Bose–Hubbard model on the square-kagome lattice at filling 1

Each site of the infinite square-kagome lattice (a square array of squares of A sites, whose facing sides form triangles with a shared tip B) holds any number of bosons, n = b†b. An A site (2/3 of all) has 2 square bonds and 2 tip bonds, and a B site has 4 tip bonds.
H = −Σ_square K_ij − Σ_tip K_ij + Σ u_i, with K_ij = b_i†b_j + h.c. and u = 2n(n − 1), to which B sites add 4n.
Bound e, the lowest energy per site at mean density ⟨n⟩ = 1.

Bounds and percentage ranges are rounded outwards (lower ends down, upper ends up). Gaps and other percentages come from the printed numbers.

Anderson's bound writes H as a sum of overlapping cluster Hamiltonians h, each at least its lowest level. A chemical potential handles the density: replacing u by v = u + 0.34n shifts e by 0.34. Each h conserves N = Σ n, so small N can be diagonalized (levels at or near the minimum are rounded down, to certified floors). For the tail of large N, h is bounded by a sum of one-site floors, since ±K_ij ≤ n_i + n_j.
A square bond has h = −K₁₂ + ¼(v₁ + v₂). On |1, 1⟩, |2, 0⟩ (symmetrized) it is [0.17, −2; −2, 1.17]. For N = 0…4 the lowest levels are 0, −0.915, −1.3916, −1.3908, −0.907. For whole n the floor is 0.5n² − 1.415n ≥ n − 2.83 on each end, so h ≥ N − 5.66, which is at least −0.66 from N = 5 on.
A tip bond, from A to B, has h = −K₁₂ + ¼v₁ + ¼v₂. On |0, 2⟩, |1, 1⟩, |2, 0⟩ it is [3.17, −√2, 0; −√2, 1.17, −√2; 0, −√2, 1.17]. For N = 0…3 the lowest levels are 0, −0.533, −0.5393, −0.059. For whole n the floor is 0.5n² − 1.415n ≥ n − 2.83 on A and 0.5n² − 0.415n ≥ n − 0.915 on B, so h ≥ N − 3.745, which is at least 0.255 from N = 4 on.
So e ≥ −0.34 + 2/3 × (−1.3916) + 4/3 × (−0.5393) ≥ −1.987.

For the star of bonds around an A site, let h be 0.56u − 0.29n at the centre, plus the mean of 0.24u + 0.14n − K over its 2 square neighbours, plus the mean of 0.17u + 0.245n − 0.9K over its 2 tip neighbours. For N = 0…10 the lowest levels are 0, −1.021, −1.535, −1.842, −1.987, −1.9949, −1.882, −1.657, −1.325, −0.889, −0.35. For whole n the floor is 1.12n² − 3.31n ≥ 0.45n − 3.04 on the centre, 0.24n² − 0.67n ≥ 0.45n − 1.28 on each of 2 tips and 0.17n² − 0.1575n ≥ 0.45n − 0.535 on each of 2 tips, so h ≥ 0.45N − 6.67, which is at least −1.72 from N = 11 on.
For the star of bonds around a B site, let h be 0.66u − 0.6n at the centre, plus the mean of 0.4u + 0.08n − 2.2K over its 4 tip neighbours. For N = 0…8 the lowest levels are 0, −0.463, −0.828, −1.101, −1.282, −1.3688, −1.359, −1.253, −1.051, and none is below −0.754 from there to N = 13. For whole n the floor is 1.32n² − 1.48n ≥ 0.6n − 0.76 on the centre and 0.2n² − 0.73n ≥ 0.6n − 2.19 on each of 4 tips, so h ≥ 0.6N − 9.52, which is at least −1.12 from N = 14 on.
The stars add up to H with u replaced by u − 0.11n, so e ≥ 0.11 + 2/3 × (−1.9949) + 1/3 × (−1.3688) ≥ −1.677.

Trial states bound e from above. The best Gutzwiller product of one-site states that was found has probabilities P(0), P(1), … ≈ 0.171, 0.507, 0.273, 0.046, 0.003, <0.001, … with |⟨b⟩| = 1.04 on A, and 0.506, 0.403, 0.084, 0.007, <0.001, … with |⟨b⟩| = 0.76 on B. From its unrounded amplitudes, on-site energy 2.081 and hopping −3.538 give e ≤ −1.457. Products of clusters of 2 sites, holding 1/4 of the square bonds and 1/4 of the tip bonds, give −1.469. Those of 3 sites, holding 1/2 of the square bonds and 1/2 of the tip bonds, give −1.488.

In the table, a cluster's bonds first have equal weights within a class, each with its share of its ends. Then each u, n and bond gets its own weight. The chemical potential is optimized for every entry. Sectors up to the listed N (lower for a row's smaller clusters) are certified one by one, on symmetric states, which hold the lowest level by Perron–Frobenius. A star's rim is the bonds among its tips. 'With all neighbours' adds every adjacent site, and all bonds among them. An asterisk means that the tail's floor is reached, so a higher N could do better. Gaps from the reweighted bounds to −1.488 are relative to T = 3.54, the size of the hopping energy in the cluster product.
clusters | sites | N ≤ | states in the largest sector | e ≥ (equal) | e ≥ (reweighted) | gap | seconds
bonds | 2, 2 | 24 | 25 | −1.987 | −1.970 | 14% | 0.3
triangles | 3 | 8 | 25 | −1.849 | −1.849 | 10% | 0.06
4-rings + tip bonds | 4, 2 | 10 | 47 | −1.903 | −1.860 | 11% | 0.1
stars | 5, 5 | 13 | 756 | −1.705 | −1.674 | 5.3% | 1
stars with their rims | 5, 5 | 13 | 1204 | −1.700 | −1.673 | 5.2% | 1
bonds with all neighbours | 7, 7 | 17 | 57882 | −1.649 | −1.627* | 3.9% | 82

For the bonds with all neighbours, leaving the weights of n, of u or of the bonds unoptimized gives −1.628, −1.640 or −1.644. With all weights free, also making equivalent sites agree on every P(n) up to n = 4 adds nothing visible. Thus −1.627 ≤ e ≤ −1.488, and the Gutzwiller bound is too high by 0.87% to 4.9% of T.

With the hopping scaled by s, using reweighted stars with their rims:
s | e ≥ | Gutzwiller e ≤ | its largest |⟨b⟩|
1/4 | 0.776 | 0.864 | 0.87
1/2 | 0.045 | 0.199 | 0.98
3/4 | −0.787 | −0.595 | 1.02
5/4 | −2.592 | −2.357 | 1.05
3/2 | −3.531 | −3.282 | 1.05
2 | −5.444 | −5.173 | 1.05
As e is concave in s, the true hopping energy at s = 1 is at least (−5.444 + 1.488)/1 = −3.956 and at most (−1.488 − 0.045)/0.5 = −3.066.